XY network of seven spins with a staggered mode

With Pauli matrices X, Y, Z, and no cut-off on the quanta, whose energy is the unit,
H = h + a†a + gV(a + a†), g = 0.3,
h = 0.5(X₁X₂ + Y₁Y₂ + X₂X₃ + Y₂Y₃ + X₂X₇ + Y₂Y₇ + X₃X₄ + Y₃Y₄ + X₃X₇ + Y₃Y₇ + X₄X₅ + Y₄Y₅ + X₅X₆ + Y₅Y₆ + X₆X₇ + Y₆Y₇),
V = Z₁ − Z₂ + Z₃ − Z₄ + Z₅ − Z₆ + Z₇.
Enclose the lowest energy E.

Bounds are rounded outwards (lower ones down, upper ones up). Gaps come from the printed numbers.

h has the lowest level −4.108. With |A|² = A†A, dropping |a + gV|² leaves h − 0.09V² ≥ −6.137, where
V² = 7 − 2(Z₁Z₂ − Z₁Z₃ + Z₁Z₄ − Z₁Z₅ + Z₁Z₆ − Z₁Z₇ + Z₂Z₃ − Z₂Z₄ + Z₂Z₅ − Z₂Z₆ + Z₂Z₇ + Z₃Z₄ − Z₃Z₅ + Z₃Z₆ − Z₃Z₇ + Z₄Z₅ − Z₄Z₆ + Z₄Z₇ + Z₅Z₆ − Z₅Z₇ + Z₆Z₇).
The bound ignores the commutators
C = [h, V] = 2i(X₁Y₂ − Y₁X₂ − X₂Y₃ + Y₂X₃ − X₂Y₇ + Y₂X₇ + X₃Y₄ − Y₃X₄ − X₄Y₅ + Y₄X₅ + X₅Y₆ − Y₅X₆ − X₆Y₇ + Y₆X₇),
D = [V, C] = −8(X₁X₂ + Y₁Y₂ + X₂X₃ + Y₂Y₃ + X₂X₇ + Y₂Y₇ + X₃X₄ + Y₃Y₄ + X₄X₅ + Y₄Y₅ + X₅X₆ + Y₅Y₆ + X₆X₇ + Y₆Y₇),
C†C = 56 − 8(Z₁Z₂ − X₁X₃ − Y₁Y₃ − X₁X₇ − Y₁Y₇ + Z₂Z₃ − X₂X₄ − Y₂Y₄ − X₂X₆ − Y₂Y₆ + Z₂Z₇ + Z₃Z₄ − X₃X₅ − Y₃Y₅ − X₃X₇ − Y₃Y₇ + Z₄Z₅ − X₄X₆ − Y₄Y₆ + Z₅Z₆ − X₅X₇ − Y₅Y₇ + Z₆Z₇) + 8(X₁Y₂X₃Y₄ − X₁Y₂Y₃X₄ − Y₁X₂X₃Y₄ + Y₁X₂Y₃X₄ − X₁Y₂X₄Y₅ + X₁Y₂Y₄X₅ + Y₁X₂X₄Y₅ − Y₁X₂Y₄X₅ + X₁Y₂X₅Y₆ − X₁Y₂Y₅X₆ − Y₁X₂X₅Y₆ + Y₁X₂Y₅X₆ − X₁Y₂X₆Y₇ + X₁Y₂Y₆X₇ + Y₁X₂X₆Y₇ − Y₁X₂Y₆X₇ + X₂Y₃X₄Y₅ − X₂Y₃Y₄X₅ − Y₂X₃X₄Y₅ + Y₂X₃Y₄X₅ − X₂X₃Y₄Y₇ + X₂Y₃X₄Y₇ + Y₂X₃Y₄X₇ − Y₂Y₃X₄X₇ − X₂Y₃X₅Y₆ + X₂Y₃Y₅X₆ + Y₂X₃X₅Y₆ − Y₂X₃Y₅X₆ + X₂Y₃X₆Y₇ − X₂Y₃Y₆X₇ − Y₂X₃X₆Y₇ + Y₂X₃Y₆X₇ + X₂X₄Y₅Y₇ − X₂Y₄X₅Y₇ − Y₂X₄Y₅X₇ + Y₂Y₄X₅X₇ − X₂X₅Y₆Y₇ + X₂Y₅X₆Y₇ + Y₂X₅Y₆X₇ − Y₂Y₅X₆X₇ + X₃Y₄X₅Y₆ − X₃Y₄Y₅X₆ − Y₃X₄X₅Y₆ + Y₃X₄Y₅X₆ − X₃Y₄X₆Y₇ + X₃Y₄Y₆X₇ + Y₃X₄X₆Y₇ − Y₃X₄Y₆X₇ + X₄Y₅X₆Y₇ − X₄Y₅Y₆X₇ − Y₄X₅X₆Y₇ + Y₄X₅Y₆X₇).

Eigenstates have ⟨[H, Va]⟩ = ⟨(C − V)a − gV²⟩ = 0. Adding cg times this and its adjoint turns the square into |a + g(1 − c)V − gcC|², and leaves h − g²[(1 + c²)V² − c(1 − c)D + c²C†C]. Its lowest level, a lower bound on E for any c, is at least −6.015 at c = 0.03, −5.952 at 0.05, −5.858 at 0.1, −5.862 at 0.15 and −5.976 at 0.2 (near the best of eleven values tried, 0.1 s in all). For c = 0.1 the operator is
h − 0.0909V² + 0.0081D − 0.0009C†C.

The adiabatic bound works with the coordinate q = (a + a†)/2 instead. The zero-point energy of an oscillator of frequency κ gives a†a ≥ (1 − κ²)q² − (1 − κ)/2, and what is left can be minimized at each q. The lowest level of h + 0.6qV is concave in q, so it lies above its chords, and its slope is at most 4.2 in size. At q = 0, ±0.4, …, ±2.8 it is at least −4.109, −4.66, −5.631, −6.846, −8.204, −9.653, −11.161, −12.708. With κ = 0.1 the worst piece is −2.408 − 3.6225q + 0.99q² − 0.45, at q ≈ 1.830, so E ≥ −6.172. A finer and wider grid gives −6.164 at κ = 0.1, and a coherent state at q = 1.8 gives E ≤ −5.679.

Ritz gives −4.553 with 1 quantum, −4.909 with 2, −5.392 with 4, −5.706 with 8 and −5.7347935 with 16. From below, E ≥ x if every 128×128 pivot Fₙ = h + n − x − (n + 1)g²VFₙ₊₁⁻¹V is positive, where a completed square shows Fₙ ≥ n/2 for large n. With that and Ritz at 32 quanta, E is in [−5.7347970, −5.7347969] (1 s). Relative to the shift from h's level (≈ 1.63) the gaps are 25% (square), 7.6% (commutator) and 26% (adiabatic).

uncertified means | h | V² | D | C†C
lowest level at c = 0 | −3.12 | 33.54 | 51.08 | 86.43
at c = 0.1 | −2.80 | 36.80 | 45.48 | 93.54
Ritz state, with ⟨a†a⟩ ≈ 3.2 | −2.47 | 38.96 | 40.04 | 110.69

As g varies, with the lower bounds on the left:
g | square | commutator (c) | adiabatic (κ) | E | coherent state
0.075 | −4.187 | −4.153 (0.2) | −4.229 (0.85) | [−4.137, −4.136] | −4.116
0.15 | −4.451 | −4.312 (0.2) | −4.449 (0.55) | [−4.247, −4.246] | −4.162
0.225 | −5.013 | −4.738 (0.15) | −4.940 (0.2) | [−4.606, −4.605] | −4.492
0.3 | −6.137 | −5.858 (0.1) | −6.164 (0.1) | [−5.735, −5.734] | −5.679
0.45 | −10.753 | −10.597 (0.05) | −11.020 (0.05) | [−10.535, −10.534] | −10.517
0.6 | −18.116 | −18.022 (0.03) | −18.482 (0) | [−17.987, −17.986] | −17.973